Bounds from concavity in the ionic Hubbard model on a chain with triangles and five sites per cell at n = 7/10

Spin-½ electrons move on an infinite one-dimensional lattice with sites A, B, C, D and E in each cell. Each cell's bonds, with the far end's cell offset in brackets, are of four types:
  α: A–B
  β: B–D
  γ: C–D, D–E, C–D(1), E–D(1)
  δ: C–E
Coordination numbers are 1 for A, 2 for B, 3 for C and E, and 5 for D.

  H = −Σ_bonds t T_ij + Σ_sites [U d_i + ε n_i],

with T_ij = Σ_σ (c†_iσ c_jσ + h.c.), n_i = n_i↑ + n_i↓ and d_i = n_i↑ n_i↓. Here t = 1 and U = 4; ε = 2 on A; ε = −2 on B, C, D and E. There are n = 7/10 electrons per site, or 7/2 per cell, and e is the ground-state energy per site. Let x = 2 be the size of ε. What do energy bounds at other values of x prove about w = ⟨∂H/∂x⟩ per site, in any ground state at x = 2?

Bounds on e and w are rounded outwards (lower ones down, upper ones up). Gaps come from the printed numbers.

Here w = 0.2⟨n_i on A⟩ − 0.2⟨n_i on B⟩ − 0.4⟨n_i on C and E⟩ − 0.2⟨n_i on D⟩, averaged over equivalent terms. The ground state at x = 2 is a trial state at any other x, so e(x) ≤ e(2) + (x − 2)w. A lower bound at a larger x therefore limits w from below, and one at a smaller x from above.

Lower bounds come from Anderson's argument. In a symmetry-averaged state equivalent terms have equal means, so one cell of H − μ Σ n_i has the same mean as any cluster operator h with the same total coefficient for each type of term. That mean is at least the lowest level of h over all particle numbers, or the sum of these if several clusters share h. The equivalent sites are C ~ E. The coefficients are optimized on the sites A0 B0 C0 D0 (I) and C0 D0 E0 D1 (II), and then on C0 D0 E0 A1 B1 C1 D1 E1, there with T_ij and S_i·S_j allowed on further pairs (S_i the spin at i), in 8 s a point. Sites are named by position, so B1 is site B of cell 1. Upper bounds are from matrix-product states of bond dimension up to 56. The gap between the two is given relative to the energy that the upper bound gains over uncorrelated sites, filled at random so as to minimize just the on-site terms.

At x = 2, with sites numbered from 1 as listed, the coefficients on four sites, at μ = 0.02, round to
  h on I = −T_12 − T_24 − 0.4 T_34 + 4 d_1 + 4 d_2 − 0.08 d_3 + 1.08 d_4 + 1.98 n_1 − 2.02 n_2 + 0.07 n_3 − 0.42 n_4.
  h on II = −3.6(T_12 + T_14 + T_23 + T_34)/4 − T_13 + 8.08(d_1 + d_3)/2 + 2.92(d_2 + d_4)/2 − 4.11(n_1 + n_3)/2 − 1.6(n_2 + n_4)/2.
With 0, 1, 2, … electrons the lowest levels are about 0.00, −2.69, −3.933, −3.929, −3.929, −2.91, −1.48, 1.99, 8.22 on I; 0.00, −4.05, −7.31, −7.935, −7.935, −7.54, −6.03, −3.41, −0.42 on II. The proved minima give e ≥ [−3.9328 − 7.9354 + 0.02 × 3.5]/5 ≥ −2.360.

At x = 4, the coefficients on four sites, at μ = −1.99, round to
  h on I = −T_12 − T_24 − 0.39 T_34 + 4 d_1 + 4 d_2 − 0.08 d_3 + 0.9 d_4 + 5.99 n_1 − 2.01 n_2 + 0.05 n_3 − 0.32 n_4.
  h on II = −3.61(T_12 + T_14 + T_23 + T_34)/4 − T_13 + 8.08(d_1 + d_3)/2 + 3.1(d_2 + d_4)/2 − 4.07(n_1 + n_3)/2 − 1.69(n_2 + n_4)/2.
The levels are about 0.00, −2.58, −3.709, −3.701, −3.692, −2.45, −0.22, 6.13, 16.24 on I; 0.00, −4.05, −7.32, −7.975, −7.974, −7.56, −6.01, −3.35, −0.34 on II. The proved minima give e ≥ [−3.7093 − 7.9748 − 1.99 × 3.5]/5 ≥ −3.730. A separate certificate, not shown, has less rounded coefficients, and its own minima over all particle numbers give −3.729.

The table's other lower bounds, including all those on 8 sites, come from separate certificates that are not shown. Unless stated otherwise, what follows uses the better lower bound in each row.
x | lower bound, 4 sites | lower bound, 8 sites | upper bound | uncorrelated sites | gap
0 | −1.239 | −1.075 | – | – | –
0.5 | −1.465 | −1.301 | – | – | –
1 | −1.733 | −1.571 | −1.527 | −0.700 | 5.3%
1.5 | −2.034 | −1.881 | – | – | –
2 | −2.360 | −2.211 | −2.169 | −1.400 | 5.5%
3 | −3.039 | −2.893 | – | – | –
4 | −3.729 | −3.585 | −3.542 | −2.800 | 5.8%
6 | −5.120 | −4.976 | – | – | –
8 | −6.515 | −6.372 | – | – | –

The chords from x = 2 are:
  to 0: w ≤ (−2.169 + 1.075)/2 ≤ −0.547
  to 0.5: w ≤ (−2.169 + 1.301)/1.5 ≤ −0.578
  to 1: w ≤ (−2.169 + 1.571) ≤ −0.598
  to 1.5: w ≤ (−2.169 + 1.881)/0.5 ≤ −0.576
  to 3: w ≥ (−2.893 + 2.169) ≥ −0.724
  to 4: w ≥ (−3.585 + 2.169)/2 ≥ −0.708
  to 6: w ≥ (−4.976 + 2.169)/4 ≥ −0.702
  to 8: w ≥ (−6.372 + 2.169)/6 ≥ −0.701
So −0.701 ≤ w ≤ −0.598, from x = 8 and 1. The trial state has −0.672 (uncertified). With four sites the range is −0.725 to −0.469. The short chord to 3 is not the best, and over so small a step the gap 0.042 amounts to 0.042 in w.

At x = 1 the best chords go to 3 and 0: w ≥ (−2.893 + 1.527)/2 ≥ −0.683 and w ≤ (−1.527 + 1.075) ≤ −0.452, against −0.590 in the trial state.
At x = 4 the best chords go to 8 and 2: w ≥ (−6.372 + 3.542)/4 ≥ −0.708 and w ≤ (−3.542 + 2.211)/2 ≤ −0.665, against −0.694 in the trial state.
These two ranges overlap, so they do not prove that w changes at all. Concavity also fills in the table: e(2.5) is at least the average of −2.211 and −2.893, so at least −2.552, and at most −2.169 + 0.5 × (−0.598) ≤ −2.468.